When does the finite-range well (1 − r)³ first bind in four dimensions, ℓ = 0? Pointwise and averaged bounds

Take H = −∇² − g v(r) (ħ = 1, mass ½) in the continuum in four dimensions, with v(r) = (1 − r)³ for r < 1 and v = 0 beyond. Bound states with ℓ = 0 appear at g = g₁, g₂, …. Write the radial function at zero energy as f, and bound g₁ by iterating from f₀ = 1 − 2r/3. Compare the start 1 − r⁴/3, and the case of ℓ = 1.

Bounds are rounded outwards (lower ones down, upper ones up), and Temple's parameter ρ is rounded down. Errors and gaps come from the printed numbers.

Let h = Gf be the bounded solution of −h″ − 3h′/r = v f on r ≤ 1 with h′(1) = −2h(1), which joins on to the radial function 1/r² outside. G has a positive kernel and eigenvalues 1/gⱼ, so g₁ lies between the extremes of f/Gf for any positive f (Collatz–Wielandt). Put fₙ₊₁ = Gfₙ.

v f₀ = 1 − 11r/3 + 5r² − 3r³ + 2r⁴/3
f₁ = 7/360 − r²/8 + 11r³/45 − 5r⁴/24 + 3r⁵/35 − r⁶/72
f₀/f₁ has an interior minimum just above 50.4 at r ≈ 0.064, and has its maximum (1/3)/(1/420) = 140 at r = 1.
v f₁ = 7/360 − 7r/120 − r²/15 + 3r³/5 − 79r⁴/60 + 659r⁵/420 − 479r⁶/420 + 71r⁷/140 − 107r⁸/840 + r⁹/72
f₂ = 2447/7761600 − 7r²/2880 + 7r³/1800 + r⁴/360 − 3r⁵/175 + 79r⁶/2880 − 659r⁷/26460 + 479r⁸/33600 − 71r⁹/13860 + 107r¹⁰/100800 − r¹¹/10296
f₁/f₂ has its minimum (7/360)/(2447/7761600) = 150920/2447 ≈ 61.676 at r = 0, and has its maximum (1/420)/(193/6177600) = 102960/1351 ≈ 76.210 at r = 1. Then f₃ and f₄ are found in the same way, but not written out.

G is symmetric, so aᵢ₊ⱼ = ∫₀¹ r³ v fᵢ fⱼ dr depends only on i + j, and each aₖ/aₖ₊₁ is a Rayleigh quotient above g₁.
a₀ = 1/4 − 13/15 + 67/54 − 19/21 + 1/3 − 4/81 = 37/11340 ≈ 0.003262787
a₁ = 2881/64864800 ≈ 0.00004441546, a₀/a₁ = 211640/2881 ≈ 73.46060
a₂ ≈ 6.3561020×10⁻⁷, a₁/a₂ ≈ 69.87846
a₃ ≈ 9.1982609×10⁻⁹, a₂/a₃ ≈ 69.10113
a₄ ≈ 1.3349047×10⁻¹⁰, a₃/a₄ ≈ 68.90575

Temple's inequality needs a number ρ ≤ g₂. Here Tr G = ∫₀¹ r v dr/2 = 1/40 = 0.025, so g₁ ≤ a₁/a₂ ≤ 69.88 gives g₂ ≥ 1/(1/40 − 1/69.88) ≥ 93.5. With ρ = 93.5, g₁ ≥ (ρaₖ₊₁ − aₖ)/(ρaₖ₊₂ − aₖ₊₁) if the numerator is positive, and k = 0 gives about 0.000890059/0.0000150141. The row for fₙ gives the extremes of fₙ₋₁/fₙ, and then Temple's lower and Rayleigh's upper bound from the unrounded moments up to a₂ₙ, each pair with its relative gap.

iterate | least ratio | greatest | gap/g₁ | Temple | Rayleigh | gap/g₁
f₁ | 50.4 | 140.0 | 130% | 59.2 | 69.9 | 16%
f₂ | 61.6 | 76.3 | 21% | 68.35 | 68.906 | 0.81%
f₃ | 66.4 | 70.5 | 6.0% | 68.800 | 68.8399 | 0.058%
f₄ | 68.12 | 69.24 | 1.6% | 68.8319 | 68.83495 | 0.0044%

A validated node count gives 68.834540 < g₁ < 68.834541, and g₂ ≈ 249.5. Measured from the middle of that interval, the last step divided the least ratio's error by 3.4 and Rayleigh's by 13. Knowing g₂ ≥ 249 would raise Temple's bound at f₂ to 68.8309, and cut its error from 0.70% to 0.0053%.

Starting instead from f₀ = 1 − r⁴/3:
v f₀ = 1 − 3r + 3r² − r³ − r⁴/3 + r⁵ − r⁶ + r⁷/3
f₁ = 373/15120 − r²/8 + r³/5 − r⁴/8 + r⁵/35 + r⁶/144 − r⁷/63 + r⁸/80 − r⁹/297
f₀/f₁ has its minimum 1/(373/15120) = 15120/373 ≈ 40.536 at r = 0, and has its maximum (2/3)/(191/55440) = 36960/191 ≈ 193.51 at r = 1. Then f₂ is found in the same way, but not written out.
a₀ = 1/4 − 3/5 + 1/2 − 1/7 − 1/12 + 2/9 − 1/5 + 2/33 + 1/108 − 1/39 + 1/42 − 1/135 = 3599/540540 ≈ 0.006658157
a₁ ≈ 0.000084302946, a₀/a₁ ≈ 78.97893
a₂ ≈ 1.1871364×10⁻⁶, a₁/a₂ ≈ 71.01370
So a₁/a₂ gives g₁ ≤ 71.1, an error of 3.3% instead of 1.5%, and f₁/f₂ lies between 58.6 and 79.9, a gap of 31% instead of 21%.

For ℓ = 1, the radial function is r f, −h″ − 5h′/r = v f with h′(1) = −4h(1), and aᵢ₊ⱼ = ∫₀¹ r⁵ v fᵢ fⱼ dr. From f₀ = 1 − 4r/5:
v f₀ = 1 − 19r/5 + 27r²/5 − 17r³/5 + 4r⁴/5
f₁ = 11/1200 − r²/12 + 19r³/105 − 27r⁴/160 + 17r⁵/225 − r⁶/75
f₀/f₁ has an interior minimum just above 106 at r ≈ 0.054, and has its maximum (1/5)/(13/50400) = 10080/13 ≈ 775.38 at r = 1. Then f₂ is found in the same way, but not written out.
a₀ = 1/6 − 23/35 + 211/200 − 193/225 + 44/125 − 16/275 = 391/693000 ≈ 0.0005642136
a₁ = 277/120120000 ≈ 2.306027×10⁻⁶, a₀/a₁ = 203320/831 ≈ 244.6691
a₂ ≈ 1.0938709×10⁻⁸, a₁/a₂ ≈ 210.8135
a₃ ≈ 5.4472975×10⁻¹¹, a₂/a₃ ≈ 200.8098
a₄ ≈ 2.7625104×10⁻¹³, a₃/a₄ ≈ 197.1865
Tr G² = 23/677376 ≈ 0.000033955 and g₁ ≤ a₁/a₂ ≤ 210.9 allow ρ = 295. Temple's quotient at f₂ is about (5.13082×10⁻⁹)/(2.70211×10⁻¹¹), so the moments give 189.8 ≤ g₁ ≤ 197.2, while f₁/f₂ lies between 144 and 267. These gaps are 3.8% and 63% of the node count's g₁ ≈ 194.7.